At which order in the interaction does each density-matrix bound fail? HCO⁻, (10e, 8o)

The model geometry is Cs, with these bond lengths in Å: C–O 1.22; C–H 1.32. Angle: H–C–O 109°. H is the Coulomb Hamiltonian of 10 electrons in the 8 active orbitals of a ¹A′ CASSCF/cc-pVDZ solution, with 3 inner orbitals (3 a′) kept full. The orbitals listed are the canonical Hartree–Fock orbitals of this H. This finite model is defined by its integrals in double precision, and its lower bounds say nothing about the continuum.

Orbitals (Cs labels; main atomic weights):
1 (a′): σ(C–O); O 2p 62%, C 2s 25%
2 (a′): σ(C–H); C 2p 33%, H 1s 27%, O 2p 19%
3 (a′): in-plane π(C–O); O 2p 53%, C 2p 29%
4 (a″): π(C–O); O 2p 72%, C 2p 28%
5 (a′): in-plane π*(C–O); H 1s 32%, C 2p 30%, O 2p 23%
6 (a″): π*(C–O); C 2p 65%, O 2p 27%
7 (a′): σ*(C–H); C 2p 37%, H 1s 22%, non-valence 30%
8 (a′): σ*(C–O); C 2p 39%, O 2p 21%, C 2s 16%, non-valence 10%

The determinant Φ with occupations |22222000⟩ lies at −113.2030 hartree. E is H's lowest singlet eigenvalue, in millihartree (mEh) from there, and −E will be called the correlation energy. Now let F be Φ's Fock operator and H(λ) = F + λ(H − F), with integrals again in double precision. E(λ) is its lowest singlet eigenvalue minus ⟨Φ|H(λ)|Φ⟩. How do the lower bounds on E(λ)/λ² depend on λ?

Energy bounds are rounded outwards (lower ones down, upper ones up). The gaps and percentages that follow come from the printed numbers.

⟨H⟩ is linear in the one- and two-electron density matrices (the moments), so its minimum under conditions that every state obeys is a lower bound, here certified in interval arithmetic. The minimizing moments are called the optimum. With annihilators a, occupations n = a†a and their total N, ⟨B†B⟩ ≥ 0 for any linear combination B of monomials aa (D), a†a† (Q) or a†a (G). For aaa (T1) or a†aa (T2), the three-electron terms cancel in ⟨B†B + BB†⟩ ≥ 0. The moments are spin-invariant, and obey the sum rules ⟨X(N − 10)⟩ = ⟨XS_z⟩ = 0 for X = 1 or a†a.

The orbital energies are −651, −361, −285, −245, −15, 646, 943, 1324 mEh. As λ → 0, E/λ² tends to the MP2 energy. In it, moving electrons i,j → a,b gives −c(x² + y² − xy)/Δ, with the repulsion integrals x = (i,a|j,b) and y = (i,b|j,a), the rise Δ in orbital energies, and c = 1, 2 or 4 orderings of the indices. The largest terms are:
1,4 → 6,8: (1,6|4,8) = −25 and (1,8|4,6) = −129, so −4×(25² + 129² − 25×129)/2866 = −19.6
4,4 → 6,6: (4,6|4,6) = 175, so −175²/1782 = −17.2
3,4 → 6,7: (3,6|4,7) = −7 and (3,7|4,6) = −82, so −4×(7² + 82² − 7×82)/2119 = −11.7
1,3 → 7,8: (1,7|3,8) = 21 and (1,8|3,7) = 81, so −4×(21² + 81² − 21×81)/3203 = −6.6
1,1 → 8,8: (1,8|1,8) = 162, so −162²/3950 = −6.6
4,5 → 6,7: (4,6|5,7) = 57 and (4,7|5,6) = 5, so −4×(57² + 5² − 57×5)/1849 = −6.5
2,4 → 6,8: (2,6|4,8) = 2 and (2,8|4,6) = 61, so −4×(2² + 61² − 2×61)/2576 = −5.6
From unrounded integrals, all terms add up to −108.63 (uncertified).

Bounds on E/λ², from above by the numerically exact full-CI state Ψ, with each gap as a share of that correlation energy. Pauli caps each spin orbital at one electron, and – was not solved. At λ = 2, the lowest state is no longer one that resembles Φ.
λ | weight of Φ | upper | D+Pauli | DQ | DG | DQG | DQG+T1 | DQG+T1+T2
1/32 | 0.99996 | −108.612 | −116470 (107135%) | −496 (357%) | −120.17 (11%) | −111.42 (2.6%) | −110.339 (1.6%) | –
1/16 | 0.99982 | −108.607 | −59886 (55040%) | −499 (359%) | −120.36 (11%) | −111.47 (2.6%) | −110.366 (1.6%) | –
1/8 | 0.9993 | −108.6284 | −31539 (28934%) | −507 (367%) | −120.80 (11%) | −111.62 (2.8%) | −110.466 (1.7%) | −108.6301 (0.0016%)
1/4 | 0.9971 | −108.7839 | −17197 (15708%) | −523 (381%) | −121.91 (12%) | −112.11 (3.1%) | −110.86 (1.9%) | −108.7944 (0.0097%)
1/2 | 0.9883 | −109.5533 | −9871 (8910%) | −562 (413%) | −125.08 (14%) | −113.91 (4.0%) | −112.39 (2.6%) | −109.6179 (0.059%)
1 | 0.948 | −113.208 | −5894 (5106%) | −653 (477%) | −136.8 (21%) | −121.23 (7.1%) | −118.80 (4.9%) | −113.618 (0.36%)
2 | 0.000 | −155.21 | −3503 (2157%) | −892 (475%) | −228.8 (47%) | −182.8 (18%) | −175.8 (13%) | −161.66 (4.2%)
−1/2 | 0.9882 | −110.3630 | −15938 (14341%) | −448 (306%) | −120.58 (9.3%) | −113.46 (2.8%) | −112.64 (2.1%) | −110.4237 (0.055%)
−1 | 0.944 | −116.298 | −8990 (7630%) | −420 (261%) | −128.86 (11%) | −122.41 (5.3%) | −121.60 (4.6%) | −116.778 (0.41%)
seconds at λ = 1 | – | – | 0.1 | 0.2 | 0.3 | 0.4 | 0.9 | 7.3

If a gap in E goes as λᵖ, then doubling λ multiplies the gap in E/λ² by 2ᵖ⁻².
conditions | λ | p
D+Pauli | 1/32 to 1/16 | 2 + log₂(59777.393/116361.388) = 1.0
DQ | 1/32 to 1/16 | 2 + log₂(390.393/387.388) = 2.0
DG | 1/32 to 1/16 | 2 + log₂(11.753/11.558) = 2.0
DQG | 1/32 to 1/16 | 2 + log₂(2.863/2.808) = 2.0
DQG+T1 | 1/32 to 1/16 | 2 + log₂(1.759/1.727) = 2.0
DQG+T1+T2 | 1/8 to 1/4 | 2 + log₂(0.0105/0.0017) = 4.6
To judge by these couplings: D+Pauli fails already at first order; DQ, DG, DQG and DQG+T1 get the second-order (MP2) term wrong; DQG+T1+T2 has an error that falls much faster than λ².

An eigenvalue is the least value of a condition's mean square over B with coefficients of norm 1. These are uncertified, like the moments below (– if above −10⁻⁵).
λ | 1/8 | 1/4 | 1/2 | 1 | 2 | −1/2 | −1
G at the DQ optimum | −0.023 | −0.093 | −0.34 | −1.0 | −1.7 | −0.23 | −0.56
T1 at the DQG optimum | −0.00003 | −0.00011 | −0.00058 | −0.0037 | −0.041 | −0.00022 | −0.00073
T2 at the DQG optimum | −0.00005 | −0.00024 | −0.0011 | −0.0063 | −0.072 | −0.00044 | −0.0022

At λ = 1/4, the DQ optimum violates G, for example on orbitals 7 [σ*(C–H)] and 8 [σ*(C–O)]. Take B₁ = a†₈↓a₇↓ and B₂ = a†₇↑a₈↑.
rounded mean of | Ψ | DQ
B₁†B₁ = n₇↓(1−n₈↓) = n₇↓ − n₇↓n₈↓ | 0.0008 | −0.0004
B₂†B₂ = (1−n₇↑)n₈↑ = n₈↑ − n₇↑n₈↑ | 0.0006 | −0.0005
B₁†B₂ = a†₇↓a₈↓a†₇↑a₈↑ = a†₇↑a†₇↓a₈↓a₈↑ | 0.0001 | 0.0012
The last column's −0.0005 for B₂ is already impossible, and the cross term makes it worse. For B = B₁ − B₂, ⟨B†B⟩ = −0.0004 − 0.0005 − 2×0.0012 = −0.0033, against 0.0012 in Ψ.

At λ = 1/4, the DQG optimum violates T1, for example on orbitals 4 [π(C–O)], 6 [π*(C–O)] and 8 [σ*(C–O)]. For B = a₈↑a₆↑a₄↑ (braces are anticommutators), {B†, B} = n₄↑n₆↑n₈↑ + (1−n₄↑)(1−n₆↑)(1−n₈↑) = 1 − n₄↑ − n₆↑ − n₈↑ + n₄↑n₆↑ + n₄↑n₈↑ + n₆↑n₈↑ has the mean 0.000006 in Ψ, but −0.000015 in that optimum.

At λ = 1/4, the DQG optimum violates T2, for example on orbitals 2 [σ(C–H)], 3 [in-plane π(C–O)], 5 [in-plane π*(C–O)] and 7 [σ*(C–H)]. Take B₁ = a†₇↓a₇↑a₂↑, B₂ = a†₇↓a₇↑a₅↑ and B₃ = a†₇↓a₇↑a₃↑.
rounded mean of | Ψ | DQG
{B₁†, B₁} = n₂↑n₇↑(1−n₇↓) + (1−n₂↑)(1−n₇↑)n₇↓ = n₇↓ + n₂↑n₇↑ − n₂↑n₇↓ − n₇↑n₇↓ | 0.000414 | 0.000337
{B₂†, B₂} = n₅↑n₇↑(1−n₇↓) + (1−n₅↑)(1−n₇↑)n₇↓ | 0.000366 | 0.000279
{B₃†, B₃} = n₃↑n₇↑(1−n₇↓) + (1−n₃↑)(1−n₇↑)n₇↓ | 0.000265 | 0.000207
{B₁†, B₂} = [n₇↑(1−n₇↓) − (1−n₇↑)n₇↓]a†₂↑a₅↑ = (n₇↑ − n₇↓)a†₂↑a₅↑ | 0.000112 | 0.000097
{B₁†, B₃} = [n₇↑(1−n₇↓) − (1−n₇↑)n₇↓]a†₂↑a₃↑ = (n₇↑ − n₇↓)a†₂↑a₃↑ | −0.000155 | −0.000154
{B₂†, B₃} = [n₇↑(1−n₇↓) − (1−n₇↑)n₇↓]a†₅↑a₃↑ = (n₇↑ − n₇↓)a†₅↑a₃↑ | 0.000185 | 0.000180
For B = B₁ − 2B₂ + 2B₃, the last column gives ⟨B†B + BB†⟩ = 0.000337 + 4×0.000279 + 4×0.000207 − 4×0.000097 − 4×0.000154 − 8×0.000180 = −0.000163, against 0.000390 in Ψ.

At λ = 2, the DQ optimum violates G, for example on orbitals 2 [σ(C–H)], 5 [in-plane π*(C–O)], 7 [σ*(C–H)] and 8 [σ*(C–O)]. Take B₁ = a†₅↑a₂↑ and B₂ = a†₇↓a₈↓.
rounded mean of | Ψ | DQ
B₁†B₁ = n₂↑(1−n₅↑) = n₂↑ − n₂↑n₅↑ | 0.468 | 0.155
B₂†B₂ = (1−n₇↓)n₈↓ = n₈↓ − n₇↓n₈↓ | 0.067 | −0.036
B₁†B₂ = a†₂↑a₅↑a†₇↓a₈↓ = a†₂↑a†₇↓a₈↓a₅↑ | −0.011 | −0.284
The last column's −0.036 for B₂ is already impossible, and the cross term makes it worse. For B = B₁ + B₂, ⟨B†B⟩ = 0.155 − 0.036 − 2×0.284 = −0.449, against 0.513 in Ψ.

At λ = −1, the DG optimum violates Q, for example on orbitals 4 [π(C–O)] and 6 [π*(C–O)]. Take B₁ = a†₆↑a†₆↓ and B₂ = a†₄↑a†₄↓.
rounded mean of | Ψ | DG
B₁†B₁ = (1−n₆↑)(1−n₆↓) = 1 − n₆↑ − n₆↓ + n₆↑n₆↓ | 0.9614 | 0.9590
B₂†B₂ = (1−n₄↑)(1−n₄↓) = 1 − n₄↑ − n₄↓ + n₄↑n₄↓ | 0.0092 | 0.0092
B₁†B₂ = a₆↓a₆↑a†₄↑a†₄↓ = a†₄↑a†₄↓a₆↓a₆↑ | 0.0914 | 0.1018
In the last column the cross term's size exceeds the Cauchy–Schwarz limit √(0.9590×0.0092) = 0.0939. For B = B₁ − 8B₂, ⟨B†B⟩ = 0.9590 + 64×0.0092 − 16×0.1018 = −0.0810, against 0.0878 in Ψ.

The DQ gap is 23 times the DG gap with repulsion (λ = 1), and 24 times it with attraction (λ = −1).